Necessary and sufficient conditions for the well e^(−r) + 12r e^(−2r) to bind

In the continuum in three dimensions, H = −∇² − g v(r) (ħ = 1, mass ½), with v(r) = e^(−r) + 12r e^(−2r). For angular momenta ℓ = 0, 1, 3, 4, 5, 6 and 15, bound the coupling at which the first bound state appears.

Bounds and their coefficients are rounded outwards (lower bounds down, sufficient couplings up). The table of lower bounds and the errors come from the printed numbers.

With t = ln r and λ = ℓ + ½, a sector binds exactly when some w(t), which stands for √r times the radial function, has ∫(w′² + λ²w²) dt < g∫q w² dt, where q = r²v. Hölder's inequality and the sharp Sobolev inequality on the line then require g^p I(p) ≥ C(2λ)^(2p−1), with I(p) = ∫q^p dt and C = p^p Γ(p)²/((p − 1)^(p−1) Γ(2p)) (Glaser–Martin–Grosse–Thirring). p = 1 is Bargmann's condition.

I(1) = ∫ [r e^(−r) + 12r²e^(−2r)] dr = 1 + 3 = 4, so g ≥ λ/2
I(5/4) = ∫ r^(3/2) (e^(−r) + 12r e^(−2r))^(5/4) dr ≈ 4.46494, so g ≥ 0.77895λ^(6/5)
I(3/2) = ∫ r²(e^(−r) + 12r e^(−2r))^(3/2) dr ≈ 5.10356, so g ≥ 0.86152λ^(4/3)
I(2) = ∫ [r³e^(−2r) + 24r⁴e^(−3r) + 144r⁵e^(−4r)] dr = 3/8 + 64/27 + 135/32 = 6017/864 ≈ 6.96412, so g ≥ 0.87511λ^(3/2)
I(3) = ∫ [r⁵e^(−3r) + 36r⁶e^(−4r) + 432r⁷e^(−5r) + 1728r⁸e^(−6r)] dr = 40/243 + 405/256 + 435456/78125 + 560/81 ≈ 14.2341, so g ≥ 0.79677λ^(5/3)
I(4) = ∫ [r⁷e^(−4r) + 48r⁸e^(−5r) + 864r⁹e^(−6r) + 6912r¹⁰e^(−7r) + 20736r¹¹e^(−8r)] dr ≈ 30.9828, so g ≥ 0.72729λ^(7/4)
I(6) = ∫ [r¹¹e^(−6r) + 72r¹²e^(−7r) + 2160r¹³e^(−8r) + 34560r¹⁴e^(−9r) + 311040r¹⁵e^(−10r) + 1492992r¹⁶e^(−11r) + 2985984r¹⁷e^(−12r)] dr ≈ 160.434, so g ≥ 0.64005λ^(11/6)
p → ∞ is Hardy's bound. q peaks at r ≈ 1.56, where dq/dr = −r(r − 2)e^(−r) − 12r²(2r − 3)e^(−2r) vanishes, and q ≤ 2.5231 gives g ≥ 0.39633λ².

The resulting lower bounds on g are:
ℓ | p = 1 | 5/4 | 3/2 | 2 | 3 | 4 | 6 | ∞
0 | 0.250 | 0.3390 | 0.3418 | 0.309 | 0.250 | 0.216 | 0.179 | 0.0990
1 | 0.750 | 1.26 | 1.47 | 1.6076 | 1.566 | 1.47 | 1.34 | 0.891
3 | 1.75 | 3.50 | 4.57 | 5.73 | 6.428 | 6.5136 | 6.36 | 4.85
4 | 2.25 | 4.73 | 6.40 | 8.35 | 9.77 | 10.111 | 10.087 | 8.02
5 | 2.75 | 6.02 | 8.36 | 11.2 | 13.65 | 14.36 | 14.572 | 11.9
6 | 3.25 | 7.36 | 10.4 | 14.5 | 18.0 | 19.24 | 19.794 | 16.7
15 | 7.75 | 20.8 | 33.2 | 53.4 | 76.7 | 88.0 | 97.3 | 95.2

Martin's s-wave condition is g² ∫v dr ∫r²v dr ≥ 1. Here ∫v dr = 1 + 3 = 4 and ∫r²v dr = 2 + 9/2 = 13/2 = 6.5, so g ≥ 0.196.

Any trial w gives a sufficient coupling, the left side's integral over the right's. Calogero's has a kink at r = R, and the Sobolev optimizers are smooth.
ℓ = 0: √min(r/R, R/r) with R = 1.4 gives 1/2.5438, or 0.394. √sech(ln(r/1.4)) gives (3π/8)/3.39845, or 0.3467.
ℓ = 1: min(r/R, R/r)^(3/2) with R = 1.5 gives 3/1.3845, or 2.17. sech(3 ln(r/1.5)/2) gives 4/2.46481, or 1.6229.
ℓ = 3: min(r/R, R/r)^(7/2) with R = 1.5 gives 7/0.68552, or 10.22. sech³(7 ln(r/1.5)/6) gives (64/5)/1.96200, or 6.5240.
ℓ = 4: min(r/R, R/r)^(9/2) with R = 1.5 gives 9/0.54282, or 16.6. sech³(3 ln(r/1.5)/2) gives (576/35)/1.61467, or 10.193.
ℓ = 5: min(r/R, R/r)^(11/2) with R = 1.5 gives 11/0.44843, or 24.6. sech⁵(11 ln(r/1.5)/10) gives (512/21)/1.66989, or 14.601.
ℓ = 6: min(r/R, R/r)^(13/2) with R = 1.5 gives 13/0.38162, or 34.1. sech⁵(13 ln(r/1.5)/10) gives (6656/231)/1.45350, or 19.824.
ℓ = 15: min(r/R, R/r)^(31/2) with R = 1.6 gives 31/0.16214, or 192. sech⁸(31 ln(r/1.5)/16) gives (1015808/12155)/0.808556, or 103.36.

A validated node count gives the true thresholds, and relative errors are measured from the middle of its interval. The table has them for the better upper bound and for the best finite p above. Its last columns share out the latter's loss, unless that is negligible, between the two inequalities, in the true state (uncertified).
ℓ | between | upper bound's error | p | its error | Hölder's share | Sobolev's
0 | 0.34526 and 0.34527 | 0.42% | 3/2 | 1.0% | 74% | 26%
1 | 1.61704 and 1.61705 | 0.36% | 2 | 0.58% | 65% | 35%
3 | 6.52067 and 6.52068 | 0.051% | 4 | 0.11% | 71% | 29%
4 | 10.1585 and 10.1586 | 0.34% | 4 | 0.47% | 57% | 43%
5 | 14.5882 and 14.5883 | 0.087% | 6 | 0.11% | 60% | 40%
6 | 19.8101 and 19.8102 | 0.070% | 6 | 0.082% | 62% | 38%
15 | 102.471 and 102.472 | 0.87% | 6 | 5.0% | 52% | 48%